Completing the square for an inverse-square-plus-linear potential in two dimensions

(a) A particle in two dimensions has H = −∇² + V with V = r/2 + 1/r² (ħ²/2m = 1). E₀ is its lowest energy. Bound E₀ from below by factorizing H, and from above by a trial state.
(b) A particle in two dimensions has H = −∇² + V with V = r/2 + 5/r² (ħ²/2m = 1). E₀ is its lowest energy with angular momentum ℓ = 2. The rest is as in (a).
(c) A particle in two dimensions has H = −∇² + V with V = r/2 + 7/r² (ħ²/2m = 1). E₀ is its lowest energy with angular momentum ℓ = 3. The rest is as in (a).

Bounds are rounded outwards (lower ones down, upper ones up). Gaps, and the percentages by which bounds miss, come from the rounded numbers as printed.

(a) The ground state has no node, so work among radial states. Here ∇²ψ = ψ″ + ψ′/r, with weight r.

For real W(r), integrating ‖ψ′ + Wψ‖² by parts gives H = A†A + U, with A = d/dr + W and U = V + div W − W², where div W = W′ + W/r (it is enough to treat ψ that vanish near r = 0). As A†A ≥ 0, E₀ ≥ inf U, and a number lies under U if the difference can be written with no negative term.

With W = a, U = r/2 − a² + a/r + 1/r², and inf U is largest near a = 0.292. For W = 1/2,
  div W = 1/(2r) and W² = 1/4
  U = r/2 − 1/4 + 1/(2r) + 1/r²
  r²(U − 6/5) = r³/2 − 29r²/20 + r/2 + 1 = (r − 7/4)²(r/2 + 3/10) + 3r/160 + 13/160 ≥ 0
so E₀ ≥ 6/5 = 1.2.

With W = b + a/r, U = r/2 − b² + (b − 2ab)/r + (1 − a²)/r², and inf U is largest near a = −1.00 and b = 0.721. For W = 2/3 − 1/r,
  div W = 2/(3r) and W² = 4/9 − 4/(3r) + 1/r²
  U = r/2 − 4/9 + 2/r
  r(U − 14/9) = r²/2 − 2r + 2 = (1/2)(r − 2)² ≥ 0
so E₀ ≥ 14/9 > 1.5555.

Upper bound. The mean energy of any trial state is at least E₀. The state ψ = r e^(−a²r²/2) has ⟨rⁿ⁺²⟩/⟨rⁿ⟩ = (n + 4)/(2a²) and ⟨r⟩ = 3√π/(4a), and kinetic energy a². So ⟨H⟩ = a² + 3√π/(8a) + a², which has a minimum near a = 0.550, and a = 9/16 gives E₀ ≤ 81/256 + 2√π/3 + 81/256 = 81/128 + 2√π/3 < 1.8145.

So 1.5555 ≤ E₀ ≤ 1.8145, a gap of 42% of the zero-point energy (0.619). Numerically (uncertified) E₀ ≈ 1.80931. On the same scale the lower bounds 1.2000 and 1.5555 miss it by 98% and 41%, and the upper by 0.84%. In the numerical state, and for the last W, ⟨A†A⟩ makes up 21% of E₀ − 14/9 and ⟨U − 14/9⟩ the other 79%.

(b) Writing ψ = r²e^(2iθ)f(r) makes f a radial function in 6 dimensions, with ∇²f = f″ + 5f′/r and weight r⁵.

For real W(r), integrating ‖f′ + Wf‖² by parts gives H = A†A + U, with A = d/dr + W and U = V + div W − W², where div W = W′ + 5W/r (it is enough to treat f that vanish near r = 0).

With W = a, U = r/2 − a² + 5a/r + 5/r², and inf U is largest near a = 0.702. For W = 2/3,
  div W = 10/(3r) and W² = 4/9
  U = r/2 − 4/9 + 10/(3r) + 5/r²
  r²(U − 1339/504) = r³/2 − 521r²/168 + 10r/3 + 5 = (r − 7/2)²(r/2 + 67/168) + 11/96 ≥ 0
so E₀ ≥ 1339/504 > 2.656.

Upper bound. The state f = r e^(−a²r²/2) has ⟨rⁿ⁺²⟩/⟨rⁿ⟩ = (n + 8)/(2a²) and ⟨r⟩ = 35√π/(32a), and kinetic energy 7a²/3. So ⟨H⟩ = 7a²/3 + 35√π/(64a) + 5a²/3, which has a minimum near a = 0.495, and a = 1/2 gives E₀ ≤ 7/12 + 35√π/32 + 5/12 = 1 + 35√π/32 < 2.939.

So 2.656 ≤ E₀ ≤ 2.939, a gap of 31% of the height above the bottom of the well (0.899). Numerically (uncertified) E₀ ≈ 2.9345. On the same scale the lower bound misses it by 31%, and the upper by 0.50%. In the numerical state, ⟨A†A⟩ makes up 28% of E₀ − 1339/504 and ⟨U − 1339/504⟩ the other 72%.

(c) Writing ψ = r³e^(3iθ)f(r) makes f a radial function in 8 dimensions, with ∇²f = f″ + 7f′/r and weight r⁷.

For real W(r), integrating ‖f′ + Wf‖² by parts gives H = A†A + U, with A = d/dr + W and U = V + div W − W², where div W = W′ + 7W/r (it is enough to treat f that vanish near r = 0).

With W = a, U = r/2 − a² + 7a/r + 7/r², and inf U is largest near a = 0.823. For W = 2/3,
  div W = 14/(3r) and W² = 4/9
  U = r/2 − 4/9 + 14/(3r) + 7/r²
  r²(U − 113/36) = r³/2 − 43r²/12 + 14r/3 + 7 = (r − 4)²(r/2 + 5/12) + 1/3 ≥ 0
so E₀ ≥ 113/36 > 3.138.

Upper bound. The state f = r e^(−a²r²/2) has ⟨rⁿ⁺²⟩/⟨rⁿ⟩ = (n + 10)/(2a²) and ⟨r⟩ = 315√π/(256a), and kinetic energy 13a²/4. So ⟨H⟩ = 13a²/4 + 315√π/(512a) + 7a²/4, which has a minimum near a = 0.478, and a = 12/25 gives E₀ ≤ 468/625 + 2625√π/2048 + 252/625 < 3.424.

So 3.138 ≤ E₀ ≤ 3.424, a gap of 25% of the height above the bottom of the well (1.14). Numerically (uncertified) E₀ ≈ 3.4201. On the same scale the lower bound misses it by 25%, and the upper by 0.34%. In the numerical state, ⟨A†A⟩ makes up 30% of E₀ − 113/36 and ⟨U − 113/36⟩ the other 70%.